Binary alloy on the compressed body-centred tetragonal lattice, with V₁, V₂, V₃, V₄ and V₅

The infinite compressed body-centred tetragonal lattice consists of the integer points (x, y, z) with all three coordinates even or all odd, with metric R² = 2x² + 2y² + z². Each site has an occupation n = 0 or 1, and H = Σ V nᵢnⱼ, counting each pair once, with couplings labelled by symmetry class. A solute atom has n = 1, and a host atom n = 0.

class | R² | example | pairs per site
1 | 4 | (0,0,0) to (0,0,2) | 1
2 | 5 | (0,0,0) to (1,1,1) | 4
3 | 8 | (0,0,0) to (2,0,0) | 2
4 | 12 | (0,0,0) to (2,0,2) | 4
5 | 13 | (0,0,0) to (1,1,3) | 4

Bound the least energy per site E₀ at each concentration θ from 0 to 1/2, for (V₁, V₂, V₃, V₄, V₅) = (10, 8, 4, 2, 3), (8, 4, −6, 5, 3) and (3, 1, 2, 1, 1).

With spatial averages θ = ⟨n⟩ and P = ⟨nᵢnⱼ⟩, the energy per site is E = V₁P₁ + 4V₂P₂ + 2V₃P₃ + 4V₄P₄ + 4V₅P₅. An inequality that holds in every state of a small cluster can be averaged over all the cluster's symmetry images. That makes it a linear constraint on these moments in any configuration, periodic or not. Below, a, b, c, … are the values on a cluster's sites, in order, and brackets give the classes of their pairs. Coexisting domains of two structures attain the chord between their points (θ, E). Kanamori's method proves a chord to be E₀ by writing E minus the chord as a sum of nonnegative terms.

For (10, 8, 4, 2, 3), E = 10P₁ + 32P₂ + 8P₃ + 8P₄ + 12P₅. A search of periodic cells suggests these structures, with moments (θ, P₁, P₂, P₃, P₄, P₅):
I: the pure host; (0, 0, 0, 0, 0, 0); E = 0
II: solute atoms only where 2x + 2y + z ≡ 0 mod 8 (8-site cell, space group I4/mmm); (1/8, 0, 0, 0, 0, 0); E = 0
III: solute atoms only where x + y + z ≡ 0 mod 4 (4-site cell, space group I4/mmm); (1/4, 0, 0, 0, 1/4, 0); E = 2
IV: solute atoms only where 2x + 2y + z ≡ 0, 2, 4 mod 8 (8-site cell, space group I4/mmm); (3/8, 1/4, 0, 1/4, 1/4, 0); E = 13/2
V: solute atoms only where x ≡ 0 mod 2 (2-site cell, space group P4/mmm); (1/2, 1/2, 0, 1/2, 1/2, 0); E = 13

Chord I–II is exact, as E = 10P₁ + 32P₂ + 8P₃ + 8P₄ + 12P₅ ≥ 0.
On the 8-site cluster a (1,−1,−1), b (1,1,−1), c (0,0,0), d (2,0,0), e (1,−1,1), f (1,1,1), g (0,0,2), k (2,0,2) [ae, bf, cg, dk in class 1; ac, ad, bc, bd, ce, cf, de, df, eg, ek, fg, fk in 2; ab, cd, ef, gk in 3; af, be, ck, dg in 4; ag, ak, bg, bk in 5], the integer N = a+b+c+d+e+f+g+k has ⟨N⟩ = 8θ and ⟨N²⟩ = 8θ + 8P₁ + 24P₂ + 8P₃ + 8P₄ + 8P₅, so (N−1)(N−2) ≥ 0 gives L₁ = 1 − 8θ + 4P₁ + 12P₂ + 4P₃ + 4P₄ + 4P₅ ≥ 0.
Chord II–III is exact, as E − (16θ − 2) = 2L₁ + 2P₁ + 8P₂ + 4P₅ ≥ 0.
On the parallelogram a (1,1,−1), b (0,0,0), c (1,1,1), d (0,0,2) [ac, bd in 1; ab, bc, cd in 2; ad in 5], N = a+b+c+d has ⟨N⟩ = 4θ and ⟨N²⟩ = 4θ + 4P₁ + 6P₂ + 2P₅, so (N−1)(N−2) ≥ 0 gives L₂ = 1 − 4θ + 2P₁ + 3P₂ + P₅ ≥ 0.
On the sites of L₁, N = a+b+c+d+e+f+g+k has ⟨N⟩ = 8θ and ⟨N²⟩ = 8θ + 8P₁ + 24P₂ + 8P₃ + 8P₄ + 8P₅, so (N−2)(N−3) ≥ 0 gives L₃ = 3 − 16θ + 4P₁ + 12P₂ + 4P₃ + 4P₄ + 4P₅ ≥ 0.
Chord III–IV is exact, as E − (36θ − 7) = L₂ + 2L₃ + 5P₂ + 3P₅ ≥ 0.
On a (0,0,0), b (2,0,0), c (1,1,1), d (0,0,2), e (1,−1,3), f (1,1,3) [ad, cf in 1; ac, bc, cd, de, df in 2; ab, ef in 3; bd, ce in 4; ae, af, be, bf in 5], N = a+b+c+d+e+f has ⟨N⟩ = 6θ and ⟨N²⟩ = 6θ + 4P₁ + 10P₂ + 4P₃ + 4P₄ + 8P₅, so (N−2)(N−3) ≥ 0 gives L₄ = 3 − 12θ + 2P₁ + 5P₂ + 2P₃ + 2P₄ + 4P₅ ≥ 0.
On a (1,1,−1), b (0,0,0), c (2,0,0), d (1,−1,1), e (1,1,1), f (0,0,2) [ae, bf in 1; ab, ac, bd, be, cd, ce, df, ef in 2; bc, de in 3; ad, cf in 4; af in 5], N = a+b+c+d+e+f has ⟨N⟩ = 6θ and ⟨N²⟩ = 6θ + 4P₁ + 16P₂ + 4P₃ + 4P₄ + 2P₅, so (N−2)(N−3) ≥ 0 gives L₅ = 3 − 12θ + 2P₁ + 8P₂ + 2P₃ + 2P₄ + P₅ ≥ 0.
Chord IV–V is exact, as E − (52θ − 13) = L₂ + (7/3)L₄ + (5/3)L₅ + 4P₂ ≥ 0.

The formation energies E − 70θ are −35/4 (II), −31/2 (III), −79/4 (IV) and −22 (V). A linear program at fixed θ also bounds E₀, starting from the range that the one-site moment leaves each term alone (Fréchet's inequalities). The table gives its bound at the θ of II, III, IV and V as larger clusters are admitted, and the worst gap there, relative to the 9/2 by which V beats a random arrangement with the same θ, which has E = 35/2.

θ | 1/8 | 1/4 | 3/8 | 1/2 | gap
each term alone (Fréchet) | 0 | 0 | 0 | 0 | 289%
plus L on ≤ 4 sites | 0 | 0 | 5/2 | 5 | 178%
plus L on ≤ 6 sites | 0 | 0 | 13/2 | 13 | 44%
plus L on ≤ 8 sites | 0 | 2 | 13/2 | 13 | 0

For (8, 4, −6, 5, 3), E = 8P₁ + 16P₂ − 12P₃ + 20P₄ + 12P₅. The candidates are:
I: θ = 0, E = 0
VI: solute atoms only where z ≡ 0 mod 4 (4-site cell, space group P4/mmm); (1/4, 0, 0, 1/4, 0, 0); E = −3
VII: solute atoms only where z ≡ 0, 1 mod 5 (5-site cell, space group I4/mmm); (2/5, 0, 1/5, 2/5, 0, 0); E = −8/5
VIII: solute atoms only where z ≡ 0, 1 mod 4 (4-site cell, space group P4/nmm); (1/2, 0, 1/4, 1/2, 0, 1/4); E = 1

On (0,0,0), (2,0,0) [in class 3], L₆ = ⟨b(1−a)⟩ = θ − P₃ ≥ 0.
Chord I–VI is exact, as E + 12θ = 12L₆ + 8P₁ + 16P₂ + 20P₄ + 12P₅ ≥ 0.
On the tetrahedron a (1,−1,−1), b (0,0,0), c (1,1,1), d (2,0,2) [ab, bc, cd in 2; ac, bd in 4; ad in 5], N = a+b+c+d has ⟨N⟩ = 4θ and ⟨N²⟩ = 4θ + 6P₂ + 4P₄ + 2P₅, so (N−1)(N−2) ≥ 0 gives L₇ = 1 − 4θ + 3P₂ + 2P₄ + P₅ ≥ 0.
Chord VI–VII is exact, as E − ((28/3)θ − 16/3) = 4L₂ + 12L₆ + (4/3)L₇ + (52/3)P₄ + (20/3)P₅ ≥ 0.
On (0,0,−2), (2,0,0), (1,1,1) [bc in 2; ab in 4; ac in 5], (a+b+c−1)(a+b+c−2) ≥ 0 gives L₈ = 1 − 3θ + P₂ + P₄ + P₅ ≥ 0.
Chord VII–VIII is exact, as E − (26θ − 12) = 2L₂ + 12L₆ + 10L₈ + 4P₁ + 10P₄ ≥ 0.
The formation energies E − 44θ are −14 (VI), −96/5 (VII) and −21 (VIII). At θ = 1/2 the linear program's bound, with Fréchet's inequalities always kept, drops from 1 to 2/7 without L₈. No other single L matters there.

For (3, 1, 2, 1, 1), E = 3P₁ + 4P₂ + 4P₃ + 4P₄ + 4P₅. The candidates are:
I: θ = 0, E = 0
II: θ = 1/8, E = 0
IX: solute atoms only where x + y − 2z ≡ 0 mod 5 (5-site cell, space group C2/m); (1/5, 0, 1/20, 0, 0, 0); E = 1/5
X: solute atoms only at (0,0,0), with periods (1,1,1), (−1,−1,3), (−2,2,2) (4-site cell, space group C2/m); (1/4, 0, 1/16, 0, 0, 1/16); E = 1/2
XI: solute atoms only where 5x + 5y + 2z ≡ 0, 4, 12 mod 20 (10-site cell, space group Cmmm); (3/10, 1/10, 1/10, 0, 0, 1/20); E = 9/10
XII: solute atoms only at (0,0,0), (0,0,2), (1,1,3), with periods (0,0,4), (2,2,2), (2,−2,2) (8-site cell, space group Fmmm); (3/8, 1/4, 1/8, 0, 0, 1/8); E = 7/4
XIII: solute atoms only where x − y ≡ 0 mod 4 (2-site cell, space group Cmmm); (1/2, 1/2, 1/4, 0, 0, 1/4); E = 7/2

Chord I–II is exact, as E = 3P₁ + 4P₂ + 4P₃ + 4P₄ + 4P₅ ≥ 0.
Chord II–IX is exact, as E − ((8/3)θ − 1/3) = (1/3)L₁ + (5/3)P₁ + (8/3)P₃ + (8/3)P₄ + (8/3)P₅ ≥ 0.
On a (0,0,−2), b (2,0,−2), c (0,0,0), d (2,0,0), e (1,−1,1), f (1,1,1) [ac, bd in 1; ce, cf, de, df in 2; ab, cd, ef in 3; ad, bc in 4; ae, af, be, bf in 5], N = a+b+c+d+e+f has ⟨N⟩ = 6θ and ⟨N²⟩ = 6θ + 4P₁ + 8P₂ + 6P₃ + 4P₄ + 8P₅, so (N−1)(N−2) ≥ 0 gives L₉ = 1 − 6θ + 2P₁ + 4P₂ + 3P₃ + 2P₄ + 4P₅ ≥ 0.
Chord IX–X is exact, as E − (6θ − 1) = L₉ + P₁ + P₃ + 2P₄ ≥ 0.
On the rectangle a (0,0,0), b (2,0,0), c (0,0,2), d (2,0,2) [ac, bd in 1; ab, cd in 3; ad, bc in 4], N = a+b+c+d has ⟨N⟩ = 4θ and ⟨N²⟩ = 4θ + 4P₁ + 4P₃ + 4P₄, so (N−1)(N−2) ≥ 0 gives L₁₀ = 1 − 4θ + 2P₁ + 2P₃ + 2P₄ ≥ 0.
Chord X–XI is exact, as E − (8θ − 3/2) = L₉ + (1/2)L₁₀ + P₄ ≥ 0.
On a (0,0,−2), b (2,0,−2), c (1,−1,−1), d (1,1,−1), e (0,0,0), f (2,0,0), g (1,−1,1), k (1,1,1), l (0,0,2), m (2,0,2), add these lines, whose means follow the arrows:
  −5(a + b + l + m) − 6(c + d + e + f + g + k) → −56θ
  2(ae + bf + cg + dk + el + fm) → 12P₁
  2(ce + cf + de + df + eg + ek + fg + fk) + ac + ad + bc + bd + gl + gm + kl + km → 24P₂
  4(ab + lm) + 3(cd + gk) + 2ef → 16P₃
  2(af + be + ck + dg + em + fl) → 12P₄
  3(ag + ak + bg + bk + cl + cm + dl + dm) → 24P₅
Over 2¹⁰ states the least sum is −12, so L₁₁ = 3 − 14θ + 3P₁ + 6P₂ + 4P₃ + 3P₄ + 6P₅ ≥ 0.
Chord XI–XII is exact, as E − ((34/3)θ − 5/2) = (1/2)L₁₀ + (2/3)L₁₁ + (1/3)P₃ + P₄ ≥ 0.
On the sites of L₉, N = a+b+c+d+e+f has ⟨N⟩ = 6θ and ⟨N²⟩ = 6θ + 4P₁ + 8P₂ + 6P₃ + 4P₄ + 8P₅, so (N−2)(N−3) ≥ 0 gives L₁₂ = 3 − 12θ + 2P₁ + 4P₂ + 3P₃ + 2P₄ + 4P₅ ≥ 0.
Chord XII–XIII is exact, as E − (14θ − 7/2) = (1/2)L₁₀ + L₁₂ + P₄ ≥ 0.
The formation energies E − 19θ are −19/8 (II), −18/5 (IX), −17/4 (X), −24/5 (XI), −43/8 (XII) and −6 (XIII). At θ = 1/2 the linear program's bound drops from 7/2 to 3 without L₁₀ and 13/4 without L₁₂. No other single L matters there.

The searches whose results were kept took 0.3 s, with candidate clusters and inequalities already listed.